Magnetization steps of spins 3/2 on a 12-site fragment of the face-centred cubic lattice

All 12 sites have spin s = 3/2. H = Σ J Sᵢ·Sⱼ over 25 bonds:
J = 1 on 1–4, 1–5, 1–8, 1–10, 2–5, 2–6, 2–8, 2–9, 2–11, 3–6, 3–7, 3–9, 3–12, 4–10, 5–8, 5–10, 5–11, 6–9, 6–11, 6–12, 7–12, 8–10, 8–11, 9–11, 9–12
Bound the lowest energy E(S) of each total spin. With M the total Sᶻ, which M are provably the ground state's in H − hM?

Bounds on E(S) are rounded outwards (lower ones down, upper ones up), and the largest ε is rounded up. Gaps, steps and percentages come from the printed numbers.

The polarized state has E(18) = 25×2.25 = 56.25. A magnon Σ uᵢS⁻ᵢ lowers this by ε if εuᵢ = Σⱼ J sⱼ(uᵢ − uⱼ). Here Σⱼ J sⱼ is 6 on {1,3,10,12}, 7.5 on {2,5,6,8,9,11} and 3 on {4,7}, which leads to ε(ε − 6)(ε − 15/2)²(ε − 9)³(ε² − (27/2)ε + 27)(ε³ − (27/2)ε² + 45ε − 27) = 0. The largest ε is the top root of ε² − (27/2)ε + 27, just under 11.0585. With each spin split into 2s spins 1/2, magnons are bosons whose hard cores and SᶻSᶻ repulsion (J > 0) only raise the energy, so E(18 − k) ≥ 56.25 − 11.0585k, and ε is the saturation field.

For S = 16, split H − 10.5M into solvable pieces, whose minima add up to a lower bound. S(A) sums the spins on the sites A, and a ⊗ b → c gives the sizes of two spins and of their sum. M′ is a piece's own M:
  −S₂·S₁₁ is least at 3/2 ⊗ 3/2 → 3: −2.25
  0.25 S(1,5,10)² − 2.25M′ is least at spin 7/2: 0.25×15.75 − 2.25×(7/2) = −3.9375; likewise S(1,8,10)², S(3,6,12)² and S(3,9,12)²
  0.5 S(2,5,8,11)² − 5.25M′ is least at spin 5: 0.5×30 − 5.25×5 = −11.25; likewise S(2,6,9,11)²
  0.5 S(1,10)·S(4,5) − 3M′ is least at 3 ⊗ 3 → 5: 0.5×3 − 3×5 = −13.5; likewise S(1,10)·S(4,8), S(3,12)·S(6,7) and S(3,12)·S(7,9)
Bonds in several pieces get their full J: 2×0.5 = 1 on 1–4, 1–5, 1–10; 2×1 − 1 = 1 on 2–11 (and bonds equivalent by symmetry). The pieces' fields total 2×3 + 2×2.25 = 10.5 on 1, 3, 10, 12; 2×5.25 = 10.5 on 2, 11; 2×3 = 6 on 4, 7; 5.25 + 3 + 2.25 = 10.5 on 5, 6, 8, 9. The field missing on single spins costs at most 2×4.5×(3/2) = 13.5. Subtract the squares' s(s+1) terms, 26.25. The sum is −2.25 − 4×3.9375 − 2×11.25 − 4×13.5 − 13.5 − 26.25 = −134.25, so at M = S, E(S) ≥ −134.25 + 10.5S.

A moment bound minimizes ⟨H⟩ requiring only ⟨O†O⟩ ≥ 0 for spin polynomials O of a given degree (at degree 3, scalars and vectors on connected sites), and that S² acts as S(S+1) in the moments used. From degree 2 it also uses two facts about a sector's lowest state: ⟨[H, Sᵢ·Sⱼ×Sₖ]⟩ = 0, and ⟨[O, [H, O]]⟩ ≥ 0 for O = Σ c Sᵢ·Sⱼ. At S = 16 the sizes are 15 (<0.1 s), 261 (0.3 s) and 885 (1 s) moments. Certified bounds on E(S), with the pieces retuned for each S:
S | multiplets | magnons ≥ | pieces ≥ | degree 1 ≥ | degree 2 ≥ | degree 3 ≥ | trial ≤
17 | 11 | 45.191 | 44.902 | 25.097 | 45.108 | 45.191 | 45.192
16 | 66 | 34.133 | 33.750 | 15.617 | 34.812 | 34.964 | 34.972
15 | 286 | 23.074 | 23.583 | 6.796 | 25.314 | 25.521 | 25.540
14 | 989 | 12.016 | 14.054 | −1.386 | 16.566 | 16.815 | 16.844
13 | 2871 | 0.957 | 5.613 | −8.948 | 8.524 | 8.804 | 8.842
12 | 7216 | −10.101 | −2.375 | −15.904 | 1.155 | 1.455 | 1.502
11 | 16,016 | −21.160 | −9.670 | −22.270 | −5.569 | −5.259 | −5.204
10 | 31,812 | −32.218 | −15.750 | −28.057 | −11.670 | −11.358 | −11.295
9 | 57,068 | −43.277 | −21.750 | −33.278 | −17.167 | −16.859 | −16.788
8 | 93,016 | −54.335 | −27.750 | −37.943 | −22.073 | −21.775 | −21.700
7 | 138,216 | −65.394 | −31.750 | −42.061 | −26.401 | −26.122 | −26.043
6 | 187,396 | −76.452 | −35.750 | −45.642 | −30.163 | −29.909 | −29.829
5 | 231,308 | −87.511 | −39.750 | −48.694 | −33.369 | −33.147 | −33.068
4 | 258,192 | −98.569 | −43.155 | −51.225 | −36.027 | −35.841 | −35.769
3 | 256,816 | −109.628 | −45.250 | −53.241 | −38.143 | −37.997 | −37.936
2 | 220,286 | −120.686 | −46.750 | −54.748 | −39.721 | −39.615 | −39.570
1 | 149,226 | −131.745 | −47.250 | −55.750 | −40.761 | −40.692 | −40.668
0 | 52,844 | −142.803 | −47.250 | −56.251 | −41.270 | −41.225 | −41.221

Relative to the spectrum's width, about 56.25 + 41.221 = 97.471, the worst gaps to the trial energies are 104% for magnons (at S = 0), 7.6% for pieces (at S = 4), 21% for degree 1 (at S = 17), 0.39% for degree 2 (at S = 9) and 0.082% for degree 3 (at S = 6).

M = S is lowest wherever its trial energy − hS is below the lower bound − hS′ of every other spin S′. That proves these steps below saturation:
  M = 0 between h = 0 and −40.692 + 41.221 = 0.529
  M = 1 between h = −40.668 + 41.225 = 0.557 and −39.615 + 40.668 = 1.053
  M = 2 between h = −39.57 + 40.692 = 1.122 and −37.997 + 39.57 = 1.573
  M = 3 between h = −37.936 + 39.615 = 1.679 and −35.841 + 37.936 = 2.095
  M = 4 between h = −35.769 + 37.997 = 2.228 and −33.147 + 35.769 = 2.622
  M = 5 between h = −33.068 + 35.841 = 2.773 and −29.909 + 33.068 = 3.159
  M = 6 between h = −29.829 + 33.147 = 3.318 and −26.122 + 29.829 = 3.707
  M = 7 between h = −26.043 + 29.909 = 3.866 and −21.775 + 26.043 = 4.268
  M = 8 between h = −21.7 + 26.122 = 4.422 and −16.859 + 21.7 = 4.841
  M = 9 between h = −16.788 + 21.775 = 4.987 and −11.358 + 16.788 = 5.43
  M = 10 between h = −11.295 + 16.859 = 5.564 and −5.259 + 11.295 = 6.036
  M = 11 between h = −5.204 + 11.358 = 6.154 and 1.455 + 5.204 = 6.659
  M = 12 between h = 1.502 + 5.259 = 6.761 and 8.804 − 1.502 = 7.302
  M = 13 between h = 8.842 − 1.455 = 7.387 and 16.815 − 8.842 = 7.973
  M = 14 between h = 16.844 − 8.804 = 8.04 and 25.521 − 16.844 = 8.677
  M = 15 between h = 25.54 − 16.815 = 8.725 and 34.964 − 25.54 = 9.424
  M = 16 between h = 34.972 − 25.521 = 9.451 and 45.191 − 34.972 = 10.219
  M = 17 between h = 45.192 − 34.964 = 10.228 and 56.25 − 45.192 = 11.058
The widest of these, at 17/18 of the full M, spans 7.5% of the saturation field.